Sums of squares for the compass ladder in a field

Each cell n ∈ ℤ has two spins ½, with Pauli matrices (Xₙ, Yₙ, Zₙ) and (X′ₙ, Y′ₙ, Z′ₙ), and

H = Σₙ [−XₙXₙ₊₁ − X′ₙX′ₙ₊₁ + 2 ZₙZ′ₙ − 0.25 (Zₙ + Z′ₙ)].

Bound the ground-state energy per cell, e, by writing H as a constant plus squares.

Bounds are rounded outwards (lower ones down, upper ones up), but values after ≈ are rounded to the nearest. Gaps come from the printed numbers, unless stated otherwise.

Term by term, e ≥ −4.5. Anticommuting terms do better: (−X′₁X′₂ − 0.25Z′₁)² = 1.0625 and (−X₁X₂ + 2Z₁Z′₁)² = 5, which leaves −0.25Z₁, so e ≥ −0.25 − √1.0625 − √5 ≥ −3.517.

A square A†A has a nonnegative mean, and a Pauli string's lies in [−1, 1]. Write ≃ for equality once summed over translates.
A = 8 − Z′₁ + 8Z₁Z′₁ − 4X′₁X′₂ has A†A = 145 − 16Z₁ − 16Z′₁ + 128Z₁Z′₁ − 64X′₁X′₂.
The summand of H is then ≃ 0.015625 A†A − 2.265625 − X₁X₂, so e ≥ −2.265625 − 1 = −3.265625.

A better choice:
B = 10 − Z′₁ + 7Z₁Z′₁ − 7X′₁X′₂ has B†B = 199 − 14Z₁ − 20Z′₁ + 140Z₁Z′₁ − 140X′₁X′₂.
C = 10 − Z₁ + 7Z₁Z′₁ − 7X₁X₂ has C†C = 199 − 20Z₁ − 14Z′₁ + 140Z₁Z′₁ − 140X₁X₂.
The summand of H is then ≃ (1/140) B†B + (1/140) C†C − 199/70 − (1/140) Z₁ − (1/140) Z′₁, so e ≥ −199/70 − 1/140 − 1/140 = −20/7 ≈ −2.8571.

Matrix-product states of bond dimension χ give e ≤ −2.547 (χ = 2) and −2.553 (χ = 4 to 32). From its unrounded means, the best has ⟨B†B⟩ = 20.3 and ⟨C†C⟩ = 20.3. With their weights these contribute 0.145 + 0.145 = 0.290 to its excess of about 0.304 over −20/7, and the leftover strings the rest. The best product state found has −2.016, which puts the correlation energy at about 0.537. Gaps to −2.553 below are fractions of that.

A semidefinite program finds the best squares built from all strings, of limited length, in a window of sites (ordered 1, 1′, 2, …), with leftover terms of H bounded by their size:

most factors | most sites spanned | window | strings | e ≥ | gap | time
1 | 1 | 4 | 13 | −4.013 | 272% | 0.01 s
1 | 1 | 12 | 37 | −4.012 | 272% | 0.02 s
2 | 2 | 4 | 40 | −2.837 | 53% | 0.02 s
2 | 2 | 10 | 112 | −2.658 | 20% | 0.06 s
2 | 3 | 6 | 100 | −2.708 | 29% | 0.04 s
3 | 3 | 4 | 112 | −2.837 | 53% | 0.03 s
3 | 3 | 6 | 208 | −2.672 | 22% | 0.2 s
2 | 3 | 10 | 184 | −2.653 | 19% | 0.2 s
3 | 3 | 8 | 304 | −2.620 | 12% | 2 s
3 | 4 | 6 | 397 | −2.672 | 22% | 0.8 s
4 | 4 | 6 | 640 | −2.672 | 22% | 3 s

So −2.620 ≤ e ≤ −2.553. The lower bound comes from the row (3, 3, 8), by a separate certificate that is not printed. The row (2, 3, 10) falls from −2.653 to −2.726 when the squares may not use YₙZ′ₙ anywhere, −2.726 without ZₙY′ₙ, −2.726 without X′ₙ and −2.726 without Xₙ. Dropping Yₙ, Y′ₙ, XₙZ′ₙ or ZₙX′ₙ alone widens its unrounded gap by under 2%. Other strings, which it uses no more than these, were not tested.

uncertified mean | best row's optimum | trial state
XₙXₙ₊₁ | 0.657 | 0.656
X′ₙX′ₙ₊₁ | 0.657 | 0.656
ZₙZ′ₙ | −0.646 | −0.613
Zₙ | 0.027 | 0.030
Z′ₙ | 0.027 | 0.030